Bosons with three-body repulsion on the kagome bilayer at fixed chemical potential: moment bootstrap

Each site of the infinite kagome bilayer (one layer directly above the other) holds any number of bosons, n = b†b. A site has 4 in-plane bonds and 1 interlayer bond.
H = −Σ_in-plane (b_i†b_j + h.c.) − Σ_interlayer (b_i†b_j + h.c.) + 2 Σ n_i(n_i − 1) + (4/3) Σ n_i(n_i − 1)(n_i − 2) + Σ n_i.
Bound e, the lowest energy per site over all particle numbers.

Bounds and proved ranges are rounded outwards (lower ends down, upper ends up). Gaps come from the rounded bounds.

For a first lower bound, dropping (b_i − b_j)†(b_i − b_j) ≥ 0 from every bond leaves 2n(n − 1) + (4/3)n(n − 1)(n − 2) − 4n on each site. For n = 0, 1, 2, … this convex function starts 0, −4, −4, 8, so e ≥ −4.

Trial states give the upper bounds −2.210 from a mean-field product with ⟨n⟩ = 0.99 and |⟨b⟩| = 0.94; −2.239 from a product of clusters of 3 sites.

The bootstrap works with the moments of a large periodic lattice's ground state, which stays a ground state when averaged over the space group, complex conjugation and the global phase. Let 1 be a neighbour of site 0 across an in-plane bond and 2 be a neighbour across an interlayer bond, and average over the choices. Then
e = ⟨n⟩ + 2⟨b†²b²⟩ + (4/3)⟨b†³b³⟩ − 4⟨b₀†b₁⟩ − ⟨b₀†b₂⟩.
Minimizing this under constraints that the ground state obeys gives a lower bound. For any operators O, the matrix ⟨O†O′⟩ is positive (positivity), and ⟨[H, O]⟩ = 0 (stationarity). As no O can lower the energy, the matrix G(O, O′) = ½⟨O†[H, O′] + O′†[H, O]⟩ is positive too (stability). For example,
G(b, b) = −⟨n⟩ − 4⟨b†²b²⟩ − 4⟨b†³b³⟩ + 4⟨b₀†b₁⟩ + ⟨b₀†b₂⟩
G(b†, b†) = 1 + 9⟨n⟩ + 16⟨b†²b²⟩ + 4⟨b†³b³⟩ − 4⟨b₀†b₁⟩ − ⟨b₀†b₂⟩
G(n, n) = 4⟨b₀†b₁⟩ + ⟨b₀†b₂⟩
G(b², b²) = −6⟨b†²b²⟩ − 16⟨b†³b³⟩ − 8⟨b†⁴b⁴⟩ + 8⟨b₀†²b₀b₁⟩ + 2⟨b₀†²b₀b₂⟩
G(b†b², b†b²) = −5⟨b†²b²⟩ − 29⟨b†³b³⟩ − 24⟨b†⁴b⁴⟩ − 4⟨b†⁵b⁵⟩ + 8⟨b₀†²b₀b₁⟩ + 2⟨b₀†²b₀b₂⟩ + 4⟨b₀†³b₀²b₁⟩ + ⟨b₀†³b₀²b₂⟩
G(b†², b†²) = 12 + 120⟨n⟩ + 198⟨b†²b²⟩ + 80⟨b†³b³⟩ + 8⟨b†⁴b⁴⟩ − 16⟨b₀†b₁⟩ − 4⟨b₀†b₂⟩ − 8⟨b₀†²b₀b₁⟩ − 2⟨b₀†²b₀b₂⟩
G(b, b†b²) = −5⟨b†²b²⟩ − 12⟨b†³b³⟩ − 4⟨b†⁴b⁴⟩ + 4⟨b₀†²b₀b₁⟩ + ⟨b₀†²b₀b₂⟩

The first rung is positivity for the operators 1, b₀², b₀³, and b, b† and n on site 0 and its 5 neighbours. Later rungs add stationarity and stability, which grow with the moments in use, and these groups of operators with their adjoints (not counting any that the first rung has):
hops (10 operators): b_i†b_j, n_j on bonds at site 0
far (24 operators): b within two steps
cubics (52 operators): b_i, n_i b_i, n_i b_j, b_i†b_j² on the hops' bonds
pairs (21 operators): b_i², b_i b_j there
quartics (31 operators): b_i†²b_i², b_i†²b_i b_j, n_i n_j there
integers: ⟨O†(n₀ − m)(n₀ − m − 1)O′⟩ is positive, for m = 0…3 and O of degree 2 or less
Each dual certificate is checked in interval arithmetic. Its residual is controlled by a priori bounds ⟨b†ᵏbᵏ⟩ ≤ 2.0, 2.5, 4.2, 7.8, … for k = 1, 2, …, which follow from G(bᵏ, bᵏ) ≥ 0.

Each row keeps the earlier constraints. Where there was a choice, the first column shows the gap that each candidate would leave, and the best was taken. Gaps to −2.239 are relative to the size of the best trial state's hopping energy, which is 4.48.
gap if added | added | moments | largest matrix | e ≥ | gap | seconds (other candidates excluded)
– | first rung | 13 | 7 | −4.501 | 50% | 0.03
– | stationarity and stability | 28 | 7 | −4.501 | 50% | 0.04
hops 17%, far 50%, cubics 6.9%, pairs 50%, quartics 43%, integers 39% | cubics | 111 | 32 | −2.547 | 6.9% | 0.08
hops 6.8%, far 5.5%, pairs 6.9%, quartics 6.9%, integers 6.8% | far | 194 | 44 | −2.485 | 5.5% | 0.2
hops 5.4%, pairs 5.5%, quartics 5.5%, integers 5.5% | hops | 251 | 44 | −2.483 | 5.4% | 0.2
pairs 5.4%, quartics 5.1%, integers 5.3% | quartics | 412 | 48 | −2.466 | 5.1% | 0.5
pairs 5.0%, integers 4.6% | integers | 412 | 48 | −2.445 | 4.6% | 0.5
– | pairs | 461 | 48 | −2.443 | 4.6% | 0.9
The last rung has 22 stationarity equations. Its gap is 6.5% without cubics, 5.9% without far, 5.4% without hops, 5.3% without stability, 5.2% without quartics, 5.0% without integers and still 4.6% without pairs or without stationarity.

Some optimal moments of the first and last rungs follow. They are uncertified, and quantities at an optimum use their unrounded values. Extremizing a moment on the last rung, with the energy held below the best trial state's, proves a range for it. A dash marks a first-rung moment that isn't in e.
moment | first rung | last rung | proved range
⟨n⟩ | 1.50 | 1.05 | 0.78 to 1.19
⟨b†²b²⟩ | 0.75 | 0.56 | 0.27 to 0.77
⟨b₀†b₁⟩ | 1.50 | 0.95 | 0.72 to 1.04
⟨b₀†b₂⟩ | 1.50 | 0.95 | 0.65 to 1.07
⟨n₀n₁⟩ | – | 1.00 | 0.51 to 1.35
⟨b†³b³⟩ | 0.00 | 0.10 | 0.01 to 0.24
The bounds leave open whether the density is exactly 1. Maximizing e under the same constraints, with no trial state, gives e ≤ −0.015. In all, −2.443 ≤ e ≤ −2.239. Fitted to the last rung's moments, the operator A ≈ b₀ + 0.081n₀b₀ − 0.27 Σ_in-plane b_j − 0.21 Σ_interlayer b_j + 0.084n₀ Σ_in-plane b_j + 0.049n₀ Σ_interlayer b_j − 0.035 Σ_in-plane n_j b_j − 0.019 Σ_interlayer n_j b_j has ⟨A†A⟩ = 0.0032 before rounding, against 1.0 for its first term alone, so its square is a nearly tight constraint.

With stationarity, stability, cubics, far and hops added, at other chemical potentials:
coefficient of Σ n | e ≥ | trial state's e | ⟨n⟩
3 | −0.77 | −0.62 | 0.40 to 0.84
2 | −1.53 | −1.33 | 0.59 to 1.07
0 | −3.63 | −3.32 | 0.91 to 1.43
−1 | −4.92 | −4.56 | 1.05 to 1.57